Necessary and sufficient conditions for the well e^(−r) (1 − 2e^(−r))² to bind

In the continuum in three dimensions, H = −∇² − g v(r) (ħ = 1, mass ½), with v(r) = e^(−r) (1 − 2e^(−r))². For angular momenta ℓ = 0, 1, 4, 5, 6, 7 and 8, bound the coupling at which the first bound state appears.

Bounds and their coefficients are rounded outwards (lower bounds down, sufficient couplings up). The table of lower bounds and the errors come from the printed numbers.

With t = ln r and λ = ℓ + ½, a sector binds exactly when some w(t), which stands for √r times the radial function, has ∫(w′² + λ²w²) dt < g∫q w² dt, where q = r²v. Hölder's inequality and the sharp Sobolev inequality on the line then require g^p I(p) ≥ C(2λ)^(2p−1), with I(p) = ∫q^p dt and C = p^p Γ(p)²/((p − 1)^(p−1) Γ(2p)) (Glaser–Martin–Grosse–Thirring). p = 1 is Bargmann's condition.

I(1) = ∫ [r e^(−r) − 4r e^(−2r) + 4r e^(−3r)] dr = 1 − 1 + 4/9 = 4/9 ≈ 0.444444, so g ≥ 9λ/2
I(2) = ∫ [r³e^(−2r) − 8r³e^(−3r) + 24r³e^(−4r) − 32r³e^(−5r) + 16r³e^(−6r)] dr = 3/8 − 16/27 + 9/16 − 192/625 + 2/27 = 30181/270000 ≈ 0.1117815, so g ≥ 6.9073λ^(3/2)
I(3) = ∫ [r⁵e^(−3r) − 12r⁵e^(−4r) + 60r⁵e^(−5r) − 160r⁵e^(−6r) + 240r⁵e^(−7r) − 192r⁵e^(−8r) + 64r⁵e^(−9r)] dr = 40/243 − 45/128 + 288/625 − 100/243 + 28800/117649 − 45/512 + 2560/177147 ≈ 0.0336805, so g ≥ 5.9793λ^(5/3)
I(4) = ∫ [r⁷e^(−4r) − 16r⁷e^(−5r) + 112r⁷e^(−6r) − 448r⁷e^(−7r) + 1120r⁷e^(−8r) − 1792r⁷e^(−9r) + 1792r⁷e^(−10r) − 1024r⁷e^(−11r) + 256r⁷e^(−12r)] dr ≈ 0.0107556, so g ≥ 5.3282λ^(7/4)
I(6) ≈ 0.00119120, so g ≥ 4.5824λ^(11/6)
p → ∞ is Hardy's bound. q peaks at r ≈ 2.78, where dq/dr = −r(r − 2)e^(−r) + 8r(r − 1)e^(−2r) − 4r(3r − 2)e^(−3r) vanishes, and q ≤ 0.36787 gives g ≥ 2.7183λ².

The resulting lower bounds on g are:
ℓ | p = 1 | 2 | 3 | 4 | 6 | ∞
0 | 2.25 | 2.44 | 1.88 | 1.58 | 1.28 | 0.679
1 | 6.75 | 12.689 | 11.7 | 10.8 | 9.63 | 6.11
4 | 20.2 | 65.9 | 73.33 | 74.080 | 72.2 | 55.0
5 | 24.7 | 89.0 | 102.4 | 105.24 | 104.3 | 82.2
6 | 29.2 | 114 | 135.3 | 140.9 | 141.72 | 114
7 | 33.7 | 141 | 171 | 181.1 | 184.23 | 152
8 | 38.2 | 171 | 211 | 225.4 | 231.75 | 196

Martin's s-wave condition is g² ∫v dr ∫r²v dr ≥ 1. Here ∫v dr = 1 − 2 + 4/3 = 1/3 ≈ 0.333333 and ∫r²v dr = 2 − 1 + 8/27 = 35/27 ≈ 1.29630, so g ≥ 1.52.

Any trial w gives a sufficient coupling, the left side's integral over the right's. Calogero's has a kink at r = R, and the Sobolev optimizers are smooth.
ℓ = 0: √min(r/R, R/r) with R = 2.8 gives 1/0.30640, or 3.27. √sech(ln(r/2.7)) gives (3π/8)/0.391077, or 3.013.
ℓ = 1: min(r/R, R/r)^(3/2) with R = 2.8 gives 3/0.18492, or 16.3. sech(3 ln(r/2.8)/2) gives 4/0.312767, or 12.790.
ℓ = 4: min(r/R, R/r)^(9/2) with R = 2.8 gives 9/0.077778, or 115.8. sech³(3 ln(r/2.8)/2) gives (576/35)/0.221796, or 74.200.
ℓ = 5: min(r/R, R/r)^(11/2) with R = 2.8 gives 11/0.064618, or 171. sech³(11 ln(r/2.8)/6) gives (704/35)/0.190493, or 105.60.
ℓ = 6: min(r/R, R/r)^(13/2) with R = 2.8 gives 13/0.055186, or 236. sech⁵(13 ln(r/2.8)/10) gives (6656/231)/0.202110, or 142.57.
ℓ = 7: min(r/R, R/r)^(15/2) with R = 2.7 gives 15/0.048023, or 313. sech⁵(3 ln(r/2.8)/2) gives (2560/77)/0.1803468, or 184.350.
ℓ = 8: min(r/R, R/r)^(17/2) with R = 2.7 gives 17/0.042546, or 400. sech⁵(17 ln(r/2.8)/10) gives (8704/231)/0.162422, or 231.99.

A validated node count gives the true thresholds, and relative errors are measured from the middle of its interval. The table has them for the better upper bound and for the best finite p above. Its last columns share out the latter's loss, unless that is negligible, between the two inequalities, in the true state (uncertified).
ℓ | between | upper bound's error | p | its error | Hölder's share | Sobolev's
0 | 2.9586 and 2.9587 | 1.8% | 2 | 18% | 72% | 28%
1 | 12.7629 and 12.7630 | 0.21% | 2 | 0.58% | 79% | 21%
4 | 74.1495 and 74.1496 | 0.068% | 4 | 0.094% | 67% | 33%
5 | 105.433 and 105.434 | 0.16% | 4 | 0.18% | 56% | 44%
6 | 142.147 and 142.148 | 0.30% | 6 | 0.30% | 54% | 46%
7 | 184.2928 and 184.2929 | 0.031% | 6 | 0.034% | 64% | 36%
8 | 231.872 and 231.873 | 0.051% | 6 | 0.053% | 56% | 44%